⁴⁷V in the f7/2–p3/2 shell model with a surface delta force, spin 3/2

⁴⁷V is modelled as three protons and four neutrons outside an inert ⁴⁰Ca core, in the finite basis of the orbits 0f7/2 and 1p3/2 at ε = 0 and 2.1 MeV. They interact only through the surface delta force −4πA δ(Ω₁₂), with all radial integrals set to 1 and A = 0.5 MeV. Bound E, the lowest of the 725 levels with spin I = 3/2.

After allowing for any numerical error, bounds are rounded outwards (lower ones down, upper ones up). Gaps come from the printed numbers, and each set of other percentages is rounded to sum to 100%, counting any unlisted rest.

Diagonal elements of the interaction V, in MeV:
f7/2–f7/2, J = 0…7: −2.00, −1.05, −0.48, −0.49, −0.23, −0.47, −0.12, −0.82
f7/2–p3/2, J = 2…5: −0.69, −0.76, −0.06, −1.33 (T = 0) and −1.03, 0, −0.32, 0 (T = 1)
p3/2–p3/2, J = 0…3: −1.00, −0.60, −0.20, −0.60
Between J = 0 pairs in f7/2, p3/2, V ≈ [−2.00, −1.41; −1.41, −1.00].

Average over all determinants of protons (f7/2)³, neutrons (f7/2)⁴. Pair counts times means of the unrounded V, isospin 0 then 1, are 6.75·(−0.6667) + 14.25·(−0.2857) for f7/2–f7/2. With Σε = 0, this centroid, taken without regard to spin, is −8.57.

H is the sum over 21 pairs of V + (ε₁ + ε₂)/6, whose lowest eigenvalues, with their (J, T), are at least −2.801 (0, 1), −1.552 (5, 0), −1.500 (3, 0) and −1.444 (1, 0). So E ≥ 21·(−2.801) ≥ −58.83. By Sasaki's bound one pair state holds at most (7 − 1)/2 = 3 pairs, so filling the multiplets gives E ≥ 9·(−2.801) + 12·(−1.552) ≥ −43.84.

Minimizing ⟨H⟩ over two-body density matrices that obey necessary conditions gives a lower bound. Coupled to good angular momentum, the matrix has 30 entries, with ⟨I²⟩ = 15/4 (which fixes the spin only on average) and ⟨T²⟩ ≥ 3/4. D, Q and G require ⟨O†O⟩ ≥ 0 for O = aa, a†a† and a†a, and T1 and T2 require ⟨O†O + OO†⟩ ≥ 0 for a†a†a† and a†a†a, in blocks labelled by the rank and isospin of O. Where a row's optimum clearly violates a block not yet imposed, one is named.
conditions | blocks, largest size | E ≥ | gap | violated eigenvalue | time
D | 12, 3 | −40.77 | 314% | G(1, 0): −1.3 | 20 ms
DQ | 24, 3 | −40.77 | 314% | G(1, 0): −1.3 | 20 ms
DG | 28, 4 | −21.99 | 73% | T2(5/2, 1/2): −0.12 | 40 ms
DQG | 40, 4 | −21.99 | 73% | T2(5/2, 1/2): −0.12 | 50 ms
+T1 | 58, 12 | −21.99 | 73% | T2(5/2, 1/2): −0.12 | 90 ms
+T2 | 79, 34 | −18.88 | 33% | – | 0.3 s
From above, diagonalization (8,787 states, 0.4 s) gives −16.34. So −18.88 ≤ E ≤ −16.34 MeV, with the lower bound from the +T2 row, whose own certificate isn't printed. Gaps to that upper bound are shares of 7.77 MeV, the trial state's gain below the centroid.

In the trial state, the DQG certificate's squares make up its gap of 5.65 MeV (G 75%, D 25%). Of its 16 G blocks, these matter most. Listed, from unrounded values, are the lowest eigenvalue at the DQ optimum, the MeV lost if the block is dropped, its squares' value in the trial state, and the main transitions in its leading square.
block | eigenvalue | loss | value | transitions
(5, 0) | −0.89 | 1.4 | 0.97 | 51% p3/2→f7/2, 26% f7/2→p3/2, 23% f7/2→f7/2
(3, 0) | −1.30 | 1.3 | 0.87 | 68% f7/2→f7/2, 22% p3/2→f7/2, 8% f7/2→p3/2
(3, 1) | −0.26 | 0.75 | 1.62 | 46% p3/2→p3/2, 24% f7/2→f7/2, 22% p3/2→f7/2
(1, 0) | −1.30 | 0.18 | 0.13 | 65% f7/2→f7/2, 35% p3/2→p3/2
(7, 0) | −0.57 | 0.078 | 0.23 | 100% f7/2→f7/2
(2, 1) | −0.11 | 0.054 | 0.29 | 79% p3/2→f7/2, 11% f7/2→f7/2, 10% p3/2→p3/2
(2, 0) | −0.89 | 0.0086 | 0.06 | 64% p3/2→f7/2, 35% f7/2→p3/2

The orbits' occupations (uncertified), and the number of pairs in the fullest J = 0 isotriplet:
optimum | f7/2 | p3/2 | pairs
DQ | 4.92 | 2.08 | 13.25
DQG | 5.55 | 1.45 | 2.91
+T1 | 5.55 | 1.45 | 2.91
+T2 | 5.80 | 1.20 | 2.06
diagonalization | 5.69 | 1.31 | 1.28

With ⟨H⟩ ≤ −16.34 added, the last rung proves that the lowest state has, on average, 4.16 to 6.89 nucleons in f7/2 and 0.11 to 2.84 in p3/2. So f7/2 holds at least 0.11 fewer than the 7 of simple filling.